Quantum Max Cut on a graph with 7 vertices and 12 edges

On 7 qubits, hᵢⱼ = (1 − SWAPᵢⱼ)/2 projects on a singlet. Bound the top eigenvalue λ of Σ hᵢⱼ over the 12 edges 1–2, 1–6, 2–3, 2–5, 2–7, 3–4, 4–5, 4–6, 4–7, 5–6, 5–7, 6–7.

Bounds are rounded outwards (lower ones down, upper ones up). Percentages come from the printed bounds, and the share of λ that the matching achieves is rounded down.

Any state's score bounds λ from below. A maximum cut, {1,3,5,7} | {2,4,6}, misses 4–6, 5–7, and scores 10/2 as a product state. Singlets on the matching 2–7, 3–4, 5–6 leave 1/4 on the other edges, and score 3 + 9/4 = 5.25.

From above, a star of d edges has Σh ≤ (d+1)/2, so the positive parts of 2⟨h⟩ − 1 form a fractional matching. Its dual, yᵢ + yⱼ ≥ 1 with y = 1/2 on every vertex, gives λ ≤ (12 + 3.5)/2 = 7.75.

Squares of Hermitian operators are nonnegative, and expand by h² = h and {hᵢⱼ, hᵢₖ} = (hᵢⱼ + hᵢₖ − hⱼₖ)/2. Images are under the 4 symmetries generated by (5 7) and (1 3)(4 6).
  (3 − 2(h₁₂ + h₁₆))² = 9 − 6(h₁₂ + h₁₆) − 2h₂₆, weight 2, 2 images
  (6 − 3(h₁₂ + h₂₃) − 2(h₂₅ + h₂₇))² = 36 − 16.5(h₁₂ + h₂₃) − 12(h₂₅ + h₂₇) − 4.5h₁₃ − 3(h₁₅ + h₁₇ + h₃₅ + h₃₇) − 2h₅₇, weight 5
  (4 − 2(h₁₆ + h₅₆ + h₆₇) − h₄₆)² = 16 − 7(h₁₆ + h₅₆ + h₆₇) − 4h₄₆ − (h₁₄ + h₄₅ + h₄₇) − 2(h₁₅ + h₁₇ + h₅₇), weight 12, 2 images
  (3 − 2(h₂₅ + h₂₇ + h₅₇))² = 9 − 6(h₂₅ + h₂₇ + h₅₇), weight 6
The weighted sum is ≥ 0, with constant 2×2×9 + 5×36 + 2×12×16 + 6×9 = 654. Dropping non-edges, each coefficient of −h should reach 96:
  1–2, 2–3: 2×6 + 5×16.5 = 94.5, short by 1.5 each
  1–6, 3–4: 2×6 + 12×7 = 96
  2–5, 2–7: 5×12 + 6×6 = 96
  4–5, 4–7, 5–6, 6–7: 12×1 + 12×7 = 96
  4–6: 2×12×4 = 96
  5–7: 5×2 + 2×12×2 + 6×6 = 94, short by 2
Since h ≤ 1, λ ≤ (654 + 5)/96 < 6.8646.

Diagonalization certifies 6.47575 ≤ λ ≤ 6.47576. Measured from the lower end, the stars are 20% off and these squares 6.0%. At level k of a hierarchy, a semidefinite program finds the best sum of squares of degree-k polynomials in Paulis or swaps:
  Pauli level 1 (10 moments): λ ≤ 9.0001, 39% off
  swap level 1 (47 moments): λ ≤ 6.4887, 0.20% off
  Pauli level 2 (47 moments): λ ≤ 6.4807, 0.076% off
  swap level 2 (81 moments, 0.4 s): λ ≤ 6.47576, <0.001% off

Uncertified ⟨h⟩ at swap level 1 (in brackets, the top eigenstate), for one edge of each symmetry class: 0.59 (0.60) on 1–2, 0.75 (0.74) on 1–6, 0.62 (0.62) on 2–5, 0.61 (0.61) on 4–5, 0.10 (0.09) on 4–6, 0.04 (0.00) on 5–7. The relaxation puts 7.525 on the 21 pairs within {1…7}, where a total spin ≥ 1/2 allows (7 − 1)(7 + 3)/8 = 7.5. That constraint alone gives 6.4843, closing 34% of the gap.

Total spin 7/2 scores 0. For each lower total spin S, the top eigenvalue, and its bound from swap level 1 with ⟨hS²⟩ = S(S+1)⟨h⟩ imposed:
  S = 5/2, irrep [6,1], dimension 7 − 1 = 6: x/2 ≈ 3.057, where x³ − 12x² + 44x − 49 = 0; bound 3.058
  S = 3/2, irrep [5,2], dimension 21 − 7 = 14: 5.175; bound 5.203
  S = 1/2, irrep [4,3], dimension 35 − 21 = 14: 6.476; bound 6.484
Only S = 1/2 has a bound reaching λ.

By the printed squares alone, the matching achieves 5.25/6.8646 ≥ 76.4% of λ.